Lowest level of an undecomino with repulsive, free and hard walls

A B C · ·
D E F · ·
G H I J K

In the union of these 11 unit squares, a particle has the energy ∫|∇ψ|² + ∮αψ², so that ∂ψ/∂n + αψ = 0 on the boundary. Here α = ∞ (hard, ψ = 0) along the top of JK; α = 0 (free, or Neumann) along the bottom of GHIJK and the top of ABC; and α = 5 on every other wall. Bound the lowest eigenvalue λ, in the continuum. Also bound s = ∫ψ² over the walls with α = 5, for the normalized ground state.

Bounds are rounded outwards (lower ones down, upper ones up). Gaps and the bounds on s come from the printed numbers.

Along a straight run of squares, the energy per unit probability is at least the lowest level of an interval with the same length and end coefficients.

direction | runs | length | α at the ends | level ≥
along x | ABC, DEF | 3 | 5, 5 | 0.856
along x | GHIJK | 5 | 5, 5 | 0.338
along y | ADG, BEH, CFI | 3 | 0, 0 | 0
along y | J, K | 1 | 0, ∞ | 2.467

No square's two runs are cheaper than G's, so slicing gives λ ≥ 0.338.

From above, try a piecewise bilinear ψ with these corner values:

 4 18 19  4  ·  ·
 4 19 18  4  ·  ·
 4 19 19  0  0  0
 4 19 19 10  2  0

Summed over A to K, ∫|∇ψ|² = (1264 + 4 + 1264 + 1350 + 4 + 1672 + 1350 + 0 + 1426 + 376 + 16)/6 = 4363/3 and ∫ψ² = (5188 + 12322 + 5188 + 5436 + 12658 + 4612 + 5436 + 12996 + 5872 + 496 + 16)/36 = 17555/9. The integral of ψ² is 208/3 where α = 5. So λ ≤ 16209/17555 ≤ 0.9234.

Hersch's method gives each shared edge its own number p, and adds p∫ψ² over that edge to the energy on one side and −p∫ψ² on the other, which changes nothing in total. Each square then separates into intervals with these Robin coefficients at their ends (α at walls), and λ is at least the lowest square's level. The table gives each interval's two coefficients and its ground state, with rounded constants and coordinates measured within the square, and adds up the exact levels, each rounded down.

square | x ends: ground state | y ends: ground state | level ≥
A | (5, −0.47): sin(0.915x + 0.18) | (−0.05, 0): cosh(0.225(1−y)) | 0.837 − 0.051 = 0.786
B | (0.47, 0.45): cos(0.924x − 0.47) | (−0.07, 0): cosh(0.268(1−y)) | 0.853 − 0.072 = 0.781
C | (−0.45, 5): sin(0.938(1−x) + 0.19) | (−0.08, 0): cosh(0.287(1−y)) | 0.879 − 0.083 = 0.796
D | (5, −0.5): sin(0.880x + 0.17) | (−0.04, 0.05): cos(0.0893y + 0.42) | 0.774 + 0.007 = 0.781
E | (0.5, 0.36): cos(0.893x − 0.51) | (−0.08, 0.07): cosh(0.125(1−y) + 0.63) | 0.798 − 0.016 = 0.782
F | (−0.36, 5): sin(1.03(1−x) + 0.20) | (−0.31, 0.08): cosh(0.525(1−y) + 0.15) | 1.064 − 0.276 = 0.788
G | (5, −0.51): sin(0.868x + 0.17) | (0, 0.04): cos(0.199y) | 0.752 + 0.039 = 0.791
H | (0.51, 0.26): cos(0.843x − 0.54) | (0, 0.08): cos(0.279y) | 0.710 + 0.077 = 0.787
I | (−0.26, 1.3): sin(0.719(1−x) + 0.51) | (0, 0.31): cos(0.530y) | 0.516 + 0.280 = 0.796
J | (−1.3, 1.41): sinh(1.29(1−x) + 1.6) | (0, ∞): cos(πy/2) | −1.668 + 2.467 = 0.799
K | (−1.41, 5): sinh(1.29(1−x) + 0.26) | (0, ∞): cos(πy/2) | −1.662 + 2.467 = 0.805

Hence λ ≥ 0.781, set by B and D. Subdividing tightens this. Each row below uses the optimal p on its grid for the lower bound, and Rayleigh–Ritz with piecewise biquadratic functions for the upper one. Graded parts grow as 1:3:5:… from both ends.

parts per side | numbers p | functions | lower | upper | gap/upper | time
1 | 14 | 56 | 0.788 | 0.831 | 5.2% | 10 ms
2 equal | 72 | 200 | 0.798 | 0.823 | 3.0% | 20 ms
4 graded | 320 | 752 | 0.806 | 0.818 | 1.5% | 40 ms
8 graded | 1344 | 2912 | 0.8103 | 0.8151 | 0.59% | 0.3 s
16 graded | 5504 | 11456 | 0.8123 | 0.8144 | 0.26% | 0.6 s

If α = 5 is changed to β, the old ground state shows that the new level is at most 0.8144 + (β − 5)s.

β | lower | upper | hence
2.5 | 0.6850 | 0.6885 | s ≤ 0.0518
4.5 | 0.7953 | 0.7983 | s ≤ 0.0382
5.5 | 0.8257 | 0.8285 | s ≥ 0.0226
7.5 | 0.8654 | 0.8679 | s ≥ 0.0204

The best biquadratic trial state has s = 0.0300, with 59.6% along the left of ADG, 40.3% along the right of CF and 0.1% along the right of K.